A Delsarte–Yudin test of the mirrors of the reflection group G(4, 4, 3) as a ground state of 1/r on ℂP²

N = 12 pure states of a system with 3 levels act as classical particles. Unit vectors x and y have the distance r = √(1 − |⟨x,y⟩|²). The energy E sums 1/r over all 66 pairs, and E₀ is its minimum. The candidate is the states (|i⟩ + ω|j⟩)/√2 with i < j and ω⁴ = 1.

Bounds are rounded outwards (lower ones down, upper ones up). Unlike other decimals, differences from a bound (also as percentages) use its printed value.

On the same two levels, the other phases give |1 + ω|²/4 = 1/2, 0, 1/2. The 8 states that share one level give 1/4.

With t = |⟨x,y⟩|², a pair has f(t) = 1/(1 − t)^(1/2). The zonal polynomials of ℂP² are P₁ = (3t − 1)/2, P₂ = (10t² − 8t + 1)/3, P₃ = (35t³ − 45t² + 15t − 1)/4, P₄ = (126t⁴ − 224t³ + 126t² − 24t + 1)/5, … Decimals are calculated from unrounded values, and then rounded.
t | partners n | f | P₁ | P₂ | P₃ | P₄
0 | 1 | 1 | −1/2 | 1/3 | −1/4 | 1/5
1/4 | 8 | 1.154701 | −1/8 | −1/8 | 31/256 | −17/640
1/2 | 2 | 1.414214 | 1/4 | −1/6 | −3/32 | 3/40
So E/N = ½ Σ n f = 6.53302. The candidate's structure factors S_k = 1 + Σ n P_k are S₁ = 0, S₂ = 0, S₃ = 49/32, S₄ = 91/80, so it's a 2-design. Any configuration's S_k are sums of squares, and for h = Σ c_k P_k,
2E/N = 12c₀ − h(1) + Σ n (f − h) + Σ_(k≥1) c_k S_k.
A bound needs h ≤ f and c₁, c₂, … ≥ 0.

Interpolating f at its own 0, 1/4, 1/4, 1/2, 1/2 gives Newton coefficients 1, 0.6188022, 0.6039928, 0.9380283, 1.577055, and h = 1.304918 + 0.8779452 P₁ + 0.5501534 P₂ + 0.2473859 P₃ + 0.06258154 P₄. It proves E₀/N ≥ 6.3080, and misses the candidate by (c₃S₃ + c₄S₄)/2 ≈ 0.225.

In an ideal 2-design, the 11 partners would have Σt = 3, Σt² = 1. Radau quadrature puts them at 0 and the root of 3t − 1, with weights 2, 9. The divided differences of f at 0, 1/3, 1/3 are
order 0: 1, 1.224745, 1.224745
order 1: 0.6742346, 0.9185587
order 2: 0.7329721
Newton's products expand as
t = 1/3 + (2/3) P₁
t(t − 1/3) = 1/18 + (14/45) P₁ + (3/10) P₂
So h = 1.265466 + 0.6775255 P₁ + 0.2198916 P₂. The slack f − h = t(t − 1/3)² f⁽³⁾(ξ)/6 is nonnegative, like every derivative of f. Hence E₀/N ≥ (12c₀ − h(1))/2 ≈ (12 × 1.265466 − 2.162883)/2, and
6.5113 ≤ E₀/N ≤ 6.5331.

These bounds differ by 0.0218, which is 2.7% of the 0.800 saved over random positions. Of the slack, 26.1% comes from t = 1/4 and 73.9% from t = 1/2. The candidate is not a ground state: numerical descent reaches a verified E/N ≤ 6.5114, which is below the candidate's E/N by 0.0216, or 99% of the gap. So 6.5113 ≤ E₀/N ≤ 6.5114.

Lower degrees give 6.449 (degree 1, contacts at 0.273).